Charge transfer with four strictly correlated electrons on 8 sites of a honeycomb lattice

A finite lattice model has four electrons, at most two per site. Along two unit vectors at 60°, the sites are A (3,0), B (1,1), C (2,1), D (0,2), E (2,2), F (0,3), G (1,3), H (1,4):

      A
   B C
  D   E
   F G
      H

The gate-screened pair energy 100(1/r − 1/√(r² + 36)) is rounded to w = 84, 42, 34, 23, 18, 14 at squared distances r² = 1, 3, 4, 7, 9, 12. A pair on one site has w = 130. For 0 ≤ x ≤ 0.9 the mean occupations are ρ = A 0.1 + x, B 1.1 − x, C 0.6, D 0.4, E 0.6, F 0.9 − x, G x, H 0.3. A plan is a mixture of configurations (lists of occupied sites) with these means, and V(x) is the least mean repulsion of any plan.

The pair energies are
    A   B   C   D   E   F   G   H
A 130  42  84  23  42  18  23  14
B     130  84  84  42  42  34  18
C         130  42  84  34  42  23
D             130  34  84  42  23
E                 130  42  84  42
F                     130  84  42
G                         130  84
H                             130

Lower bounds. For a potential u on the sites, let c be the least of repulsion minus summed u over the 266 configurations. Averaging over a plan gives V(x) ≥ c + Σ u_i ρ_i(x), a line of slope u_A + u_G − u_B − u_F. Each u below is optimal at the stated x, and a configuration that attains c is in brackets.
1. At x = 0, u = (27, 139, 127, 127, 85, 96, 54, 0) has c = 228 − 347 = −119 (ABEF) and Σuρ = 420 − 154x, so V ≥ 301 − 154x.
2. At x = 0.9, u = (44, 19, 111, 0, 103, 22, 84, 14) has c = 267 − 250 = 17 (ABEG) and Σuρ = 177.7 + 87x, so V ≥ 194.7 + 87x.
3. Lines 1 and 2 cross at x ≈ 0.44, where u = (0, 72, 84, 46, 69, 38, 77, 0) has c = 228 − 179 = 49 (ABEF) and Σuρ = 223.6 − 33x, so V ≥ 272.6 − 33x.
4. Lines 1 and 3 cross at x ≈ 0.23, where u = (0, 95, 100, 87, 85, 72, 70, 0) has c = 228 − 252 = −24 (ABEF) and Σuρ = 315.1 − 97x, so V ≥ 291.1 − 97x.
5. Lines 2 and 3 cross at x ≈ 0.65, where u = (0, 35, 74, 9, 59, 28, 67, 0) has c = 228 − 122 = 106 (ABEF) and Σuρ = 147.1 + 4x, so V ≥ 253.1 + 4x.
6. Lines 1 and 4 cross at x ≈ 0.17, where u = (16, 124, 116, 116, 85, 85, 54, 0) has c = 228 − 310 = −82 (ABEF) and Σuρ = 381.5 − 139x, so V ≥ 299.5 − 139x.
7. Lines 3 and 4 cross at x ≈ 0.29, where u = (0, 88, 100, 80, 85, 72, 77, 0) has c = 228 − 245 = −17 (ABEF) and Σuρ = 304.6 − 83x, so V ≥ 287.6 − 83x.
8. Lines 3 and 5 cross at x ≈ 0.53, where u = (0, 45, 84, 19, 69, 38, 77, 0) has c = 228 − 152 = 76 (ABEF) and Σuρ = 183.1 − 6x, so V ≥ 259.1 − 6x.
9. Lines 2 and 5 cross at x ≈ 0.70, where u = (44, 22, 111, 0, 100, 22, 81, 14) has c = 267 − 247 = 20 (ABEG) and Σuρ = 179.2 + 81x, so V ≥ 199.2 + 81x.

Upper bounds. At both ends, and wherever the highest line changes, a plan attains it:
x = 0: 0.2 BCEF + 0.2 BCFH + 0.2 BDEF + 0.1 ABEF + 0.1 BBEF + 0.1 BCDF + 0.1 BCDH costs 0.2·328 + 0.2·243 + 0.2·328 + 0.1·228 + 0.1·340 + 0.1·370 + 0.1·274 = 301.
Lines 1 and 6, x = 1.5/15 = 0.1: 0.2 ABEF + 0.2 BCEF + 0.2 BCFH + 0.2 BDEF + 0.1 BCDG + 0.1 BCDH costs 0.2·228 + 0.2·328 + 0.2·243 + 0.2·328 + 0.1·328 + 0.1·274 = 285.6.
Lines 6 and 4, x = 8.4/42 = 0.2: 0.3 ABEF + 0.2 BCDG + 0.2 BCFH + 0.1 BCEF + 0.1 BDEH + 0.1 CDEF costs 0.3·228 + 0.2·328 + 0.2·243 + 0.1·328 + 0.1·243 + 0.1·320 = 271.7.
Lines 4 and 7, x = 3.5/14 = 0.25: 0.35 ABEF + 0.25 BCDG + 0.15 BCFH + 0.1 CDEH + 0.05 BCEF + 0.05 BEFH + 0.05 CDEF costs 0.35·228 + 0.25·328 + 0.15·243 + 0.1·248 + 0.05·328 + 0.05·228 + 0.05·320 = 266.85.
Lines 7 and 3, x = 15/50 = 0.3: 0.4 ABEF + 0.2 BCDG + 0.2 CDEH + 0.1 BCFG + 0.1 BCFH costs 0.4·228 + 0.2·328 + 0.2·248 + 0.1·320 + 0.1·243 = 262.7.
Lines 3 and 8, x = 13.5/27 = 0.5: 0.2 ABEF + 0.2 ABEG + 0.2 ACDG + 0.2 CDEH + 0.1 BCFG + 0.1 BCFH costs 0.2·228 + 0.2·267 + 0.2·256 + 0.2·248 + 0.1·320 + 0.1·243 = 256.1.
Lines 8 and 5, x = 6/10 = 0.6: 0.3 ABEG + 0.3 ACDG + 0.1 ABEF + 0.1 BCFH + 0.1 CDEH + 0.1 CEFH costs 0.3·267 + 0.3·256 + 0.1·228 + 0.1·243 + 0.1·248 + 0.1·267 = 255.5.
Lines 5 and 9, x = 53.9/77 = 0.7: 0.4 ACDG + 0.3 ABEG + 0.2 CEFH + 0.1 ABEH costs 0.4·256 + 0.3·267 + 0.2·267 + 0.1·200 = 255.9.
Lines 9 and 2, x = 4.5/6 = 0.75: 0.35 ABEG + 0.35 ACDG + 0.15 CEFH + 0.05 ACEH + 0.05 ACGH + 0.05 ADEH costs 0.35·267 + 0.35·256 + 0.15·267 + 0.05·289 + 0.05·270 + 0.05·178 = 259.95.
x = 0.9: 0.2 ABEG + 0.2 ACDG + 0.2 ACGH + 0.2 ADEG + 0.1 ACEG + 0.1 ACEH costs 0.2·267 + 0.2·256 + 0.2·270 + 0.2·248 + 0.1·359 + 0.1·289 = 273.
Mixing neighbouring plans attains it in between, so V is exact throughout. Its greatest sag below its end-to-end chord is 29.34, and relative to that the largest gap was 85% with 2 lines, 15% with 3 or 4, 3.8% with 5, 2.5% with 6 or 7 and 0.95% with 8.

At a kink two potentials are optimal, so their difference stops a combination of counts n from fluctuating:
x | slope | in every optimal plan
0.1 | −154 → −139 | 11n(EGH) − 4n(B) = 7
0.2 | −139 → −97 | 45n(G) + 29n(EH) + 16n(F) + 13n(AC) = 58, and also n(BDF) = 2
0.25 | −97 → −83 | n(G) − n(BD) = −1
0.3 | −83 → −33 | 8n(AGH) − 9n(DF) = −1
0.5 | −33 → −6 | n(BD) = 1
0.6 | −6 → 4 | n(AH) = 1
0.7 | 4 → 81 | 30n(A) + 27n(E) + 23n(C) − 20n(F) − 23n(D) − 27n(B) = 30, and also n(BC) = 1
0.75 | 81 → 87 | n(EG) − n(B) = 1
For any bias b between 4 and 81, V(x) − bx is least at x = 0.7.